Five electrons on a sphere around a monopole

Five electrons move on a continuous sphere of radius R = 0.1 bohr, pierced evenly by three flux quanta (all Landau levels, no Zeeman term). In units of R and ħ²/mR², and with kinetic momenta π, H = Σ½πᵢ² + ΣV over ten pairs, with V = 0.1/r along the chord r. E is the lowest level with S = 1/2, L = 5/2.

Bounds are rounded outwards (lower ones down, upper ones up). Gaps come from the printed numbers.

Shells l = 3/2, 5/2, 7/2, 9/2, … have energies 0.75, 3.25, 6.75, 11.25, … This symmetry first occurs in the configuration (3/2)⁵, and has 1, 7, 19, 6, 26, 38, 16, … multiplets at kinetic energies 3.75, 6.25, 8.75, 9.75, 11.25, 12.25, 13.75, … So r ≤ 2 gives E ≥ 3.75 + 10 × 0.05 = 4.25.

In Legendre polynomials 1/r = ΣPₖ and r = 4/3 − (4/5)P₁ − (4/21)P₂ − (4/45)P₃ − … By exchange symmetry and angular momentum J, that state and the first of some other symmetries have these numbers of pairs.
pair | J | ⟨1/r⟩ = ⟨P₀⟩ + ⟨P₁⟩ + … | ⟨r⟩ | S = 1/2, L = 5/2 | S = 3/2, L = 3/2 | S = 1/2, L = 3/2 | S = 1/2, L = 7/2
(3/2)², antisymmetric | 0 | 1 − 3/5 + 1/5 − 1/35 = 4/7 | 16/9 | 3/4 | 5/4 | 2 | 3/4
(3/2)², antisymmetric | 2 | 1 − 3/25 − 3/25 − 1/175 = 132/175 | 2288/1575 | 21/4 | 25/4 | 4 | 21/4
(3/2)², symmetric | 1 | 1 − 11/25 + 1/25 + 3/175 = 108/175 | 176/105 | 29/20 | 3/4 | 6/5 | 3/4
(3/2)², symmetric | 3 | 1 + 9/25 + 1/25 + 1/1225 = 1716/1225 | 2288/2205 | 51/20 | 7/4 | 14/5 | 13/4
For S = 1/2, L = 5/2, first order is 3.75 + 0.1 × (0.4286 + 3.9600 + 0.8949 + 3.5721), so E ≤ 4.636. Bazley's V ≥ Π(ΠV⁻¹Π)⁻¹Π, with Π projecting on this configuration, puts 1/⟨r⟩ for ⟨1/r⟩, giving 3.75 + 0.1 × (0.4219 + 3.6140 + 0.8651 + 2.4575) ≈ 4.486. The untouched levels start at 6.25, so E ≥ 4.485.

Projecting V + c on all products under a kinetic cut leaves the others above cut − 10c. For example 1/(V + 1.2) ≈ 0.773 − 0.0496P₁ − 0.0426P₂ − 0.0374P₃ − … Against Rayleigh–Ritz there, relative to the Coulomb shift 0.881:
cut | multiplets | c | lower | upper | gap | time
8.75 | 8 | 0.4 | 4.584 | 4.633 | 5.6% | 60 ms
11.25 | 33 | 0.6 | 4.598 | 4.632 | 3.9% | 0.20 s
14.75 | 118 | 1 | 4.607 | 4.631 | 2.7% | 0.68 s
17.25 | 253 | 1.2 | 4.611 | 4.631 | 2.3% | 7.4 s (with set-up for all rows)
At the last cut c = 0 would give 4.583. Altogether 4.611 ≤ E ≤ 4.631. In the trial state's main configurations, the projected (and trial) state has weight 0.999 (0.999) in (3/2)⁵ and 0.001 (0.001) in (3/2)⁴(5/2), and its pairs average P₁ ≈ −0.086 (−0.087), P₂ ≈ −0.034 (−0.035) and P₃ ≈ −0.003 (−0.003).

The same method encloses those other symmetries' lowest levels.
symmetry | first in | first order | lowest level | against E
S = 3/2, L = 3/2 | (3/2)⁵ | 3.75 + 0.1 × (0.7143 + 4.7143 + 0.4629 + 2.4514) ≈ 4.584 | [4.566, 4.581] | 0.030 to 0.065 below
S = 1/2, L = 3/2 | (3/2)⁵ | 3.75 + 0.1 × (1.1429 + 3.0171 + 0.7406 + 3.9223) ≈ 4.632 | [4.602, 4.628] | order undecided
S = 1/2, L = 7/2 | (3/2)⁵ | 3.75 + 0.1 × (0.4286 + 3.9600 + 0.4629 + 4.5527) ≈ 4.690 | [4.657, 4.684] | 0.026 to 0.073 above